Sums of squares for the gap of a 5-state chain with a matrix-product ground state

On an infinite chain with the states |0⟩, |1⟩, |2⟩, |3⟩, |4⟩, Ω has amplitudes ⋯A(s₁)A(s₂)⋯, where
A(0) = [[0,0,2], [2,0,0], [0,1,0]]
A(1) = [[1,0,0], [0,1,0], [0,0,1]]
A(2) = [[0,0,1], [2,0,0], [0,−2,0]]
A(3) = [[0,2,0], [0,0,−1], [2,0,0]]
A(4) = [[0,0,1], [−1,0,0], [0,1,0]]
In H = Σhᵢ, each h = 2P₁ + P₂ + 2P₃ acts on 2 adjacent sites. The P's project on the spans of these vectors:
P₁: |13⟩ − |31⟩; |00⟩ − |13⟩ − |20⟩ − |24⟩ − |42⟩; |02⟩ + |04⟩ − |24⟩ + |31⟩ + |44⟩; |04⟩ − |22⟩ − |24⟩ − |31⟩ − |44⟩; |00⟩ − |04⟩ + |20⟩ − |24⟩ + |40⟩ + |42⟩ + |44⟩; |04⟩ − |13⟩ − |20⟩ + |22⟩ + |24⟩ + |40⟩ + |44⟩; |04⟩ + |13⟩ + |22⟩ − |24⟩ + |31⟩ + |42⟩ − |44⟩; |00⟩ − |02⟩ − |24⟩ − |40⟩ + 2|42⟩
P₂: |01⟩ − |10⟩; |12⟩ − |21⟩; |14⟩ − |41⟩; 3|01⟩ + 3|10⟩ − 10|12⟩ − 5|14⟩ − 10|21⟩ − 9|33⟩ − 5|41⟩
P₃: |23⟩ + |30⟩ − 2|32⟩ − |34⟩; 2|03⟩ − 2|11⟩ − 2|23⟩ + |30⟩ + |34⟩ − 2|43⟩; |03⟩ − 4|11⟩ + |23⟩ + 2|34⟩ + |43⟩; |03⟩ + 2|11⟩ + |23⟩ − |30⟩ − |32⟩ + 3|34⟩ + 3|43⟩
Bound the bulk gap Δ.

All bounds are rounded outwards (lower ones down, upper ones up). The percentage after “at least” comes from the printed bounds, and is rounded down.

The entries of A(s₁)A(s₂) give the 2-site states that occur in Ω:
(1,1): 4|03⟩ + |11⟩ + 2|23⟩ + 4|30⟩ + 4|32⟩ − 2|34⟩ + 2|43⟩
(1,2): 2|00⟩ − 4|02⟩ + 2|04⟩ + 2|13⟩ + |20⟩ − 2|22⟩ + |24⟩ + 2|31⟩ + |40⟩ − 2|42⟩ + |44⟩
(1,3): 2|01⟩ + 2|10⟩ + |12⟩ + |14⟩ + |21⟩ − 2|33⟩ + |41⟩
(2,1): 2|01⟩ + 2|10⟩ + 2|12⟩ − |14⟩ + 2|21⟩ − 2|33⟩ − |41⟩
(2,2): 4|03⟩ + |11⟩ + 4|23⟩ − |30⟩ + 2|32⟩ − |34⟩ − 2|43⟩
(2,3): 4|00⟩ + 2|02⟩ + 2|04⟩ − |13⟩ + 4|20⟩ + 2|22⟩ + 2|24⟩ − |31⟩ − 2|40⟩ − |42⟩ − |44⟩
(3,1): 2|00⟩ + 2|02⟩ − |04⟩ + 2|13⟩ − 4|20⟩ − 4|22⟩ + 2|24⟩ + 2|31⟩ + 2|40⟩ + 2|42⟩ − |44⟩
(3,2): |01⟩ + |10⟩ − 2|12⟩ + |14⟩ − 2|21⟩ + 4|33⟩ + |41⟩
(3,3): −|03⟩ + |11⟩ + 2|23⟩ + 4|30⟩ + 2|32⟩ + 2|34⟩ − |43⟩
They span 9 of 25 dimensions. Products of length 2 span all 3×3 matrices and 3 sites have exactly 9 zero-energy states. So on any longer stretch those differ only by their end indices, and Ω is the infinite chain's only one.

The transfer map E(X) = ΣA(s)XA(s)ᵀ is [[1,4,6], [9,1,1], [4,6,1]] on X₁₁,X₂₂,X₃₃ and [[1,−2,5], [−3,1,−2], [4,1,1]] on X₁₂,X₂₃,X₃₁ (likewise transposed). From (x − 11)(x² + 8x + 25)(x³ − 3x² − 21x + 22)² = 0 its top eigenvalue is λ = 11, with left eigenvector L = diag(47, 38, 32) and right R = diag(1, 1, 1). The next in modulus is 5.92, so the correlation length is 1.61.

One site has density matrix [[372,0,182,0,50], [0,117,0,0,0], [182,0,327,0,−93], [0,0,0,354,0], [50,0,−93,0,117]]/1287. A single mode Σₓe^(ikx)(Oₓ − ⟨O⟩)Ω is orthogonal to Ω, so Δ is at most its energy f/S, where f and S are the Fourier sums over all x of ⟨O₀†HOₓ⟩ and of the connected Cₓ = ⟨O₀†Oₓ⟩. Cₓ and S come from unrounded values. The 9 best distinct bounds from the |s⟩⟨t|, with k the best multiple of π/2 or π/3 for each O:
O | ⟨O⟩ | C₀, C₁, C₂ | f | k | S | Δ ≤
|0⟩⟨1| | 0 | 1/11, 124/4719, 0.00967 | 0.134 + 0.0482 cos k | 0 | 0.184 | 0.991
|1⟩⟨3| | 0 | 118/429, 118/4719, 70/4719 | 0.5057 − 0.002905 cos k | 0 | 0.3896 | 1.30
|2⟩⟨1| | 0 | 1/11, 109/4719, 0.0116 | 0.185 + 0.0266 cos k | 0 | 0.187 | 1.14
|2⟩⟨3| | 0 | 118/429, 0.0571, 0.0348 | 0.520 + 0.0835 cos k | 0 | 0.533 | 1.14
|3⟩⟨0| | 0 | 124/429, 0.0333, 0.00822 | 0.362 + 0.0625 cos k | 0 | 0.375 | 1.14
|3⟩⟨1| | 0 | 1/11, 118/4719, 70/4719 | 0.1088 + 0.004182 cos k | 0 | 0.2055 | 0.550
|3⟩⟨2| | 0 | 109/429, 0.0571, 0.0348 | 0.302 − 0.0223 cos k | 0 | 0.512 | 0.547
|3⟩⟨3| | 118/429 | 0.199, −0.0155, 0.00649 | 0.3077 − 0.1655 cos k | 0 | 0.1785 | 0.797
|3⟩⟨4| | 0 | 1/11, −16/1287, 0.00256 | 0.1160 + 0.02169 cos k | π | 0.1238 | 0.762
Optimizing a plane wave of one tensor B that replaces the A's on 1, 2, 3 sites (36, 180, 900 parameters, 6 s) gives Δ ≤ 0.148, 0.115, 0.110 at k = 0.

Lower bounds. Let εₘ be the least nonzero level of m consecutive terms with open ends. Terms more than 1 apart commute, so their products are ≥ 0, and ‖h‖ ≤ 2. Squaring the block and adding its translates, as Knabe did, then gives Δ ≥ (mεₘ − 2)/(m − 1), which no length below makes positive. More flexibly, a semidefinite program makes Σᵢⱼhᵢhⱼ/(m − |i − j|) − γΣhᵢ/m + Y⊗1 − 1⊗Y ≥ 0 on the block, where Y acts on the excited states of m − 1 terms, within each class of strings that they connect. Over all translates Y cancels and only distant products are missing, so H² ≥ γH and Δ ≥ γ.
m | largest matrix | εₘ ≥ | unknowns in Y | γ | seconds
2 | 47 | 0.0948 | 56 | fails (≈ −0.97) | 0.06
3 | 219 | 0.1184 | 2322 | fails (≈ −0.018) | 6

So Δ ≤ 0.110, and none of these lower bounds is positive. The level ε₃ exceeds Δ by at least 7.6%. A ring of 6 sites has gap 0.100 (uncertified).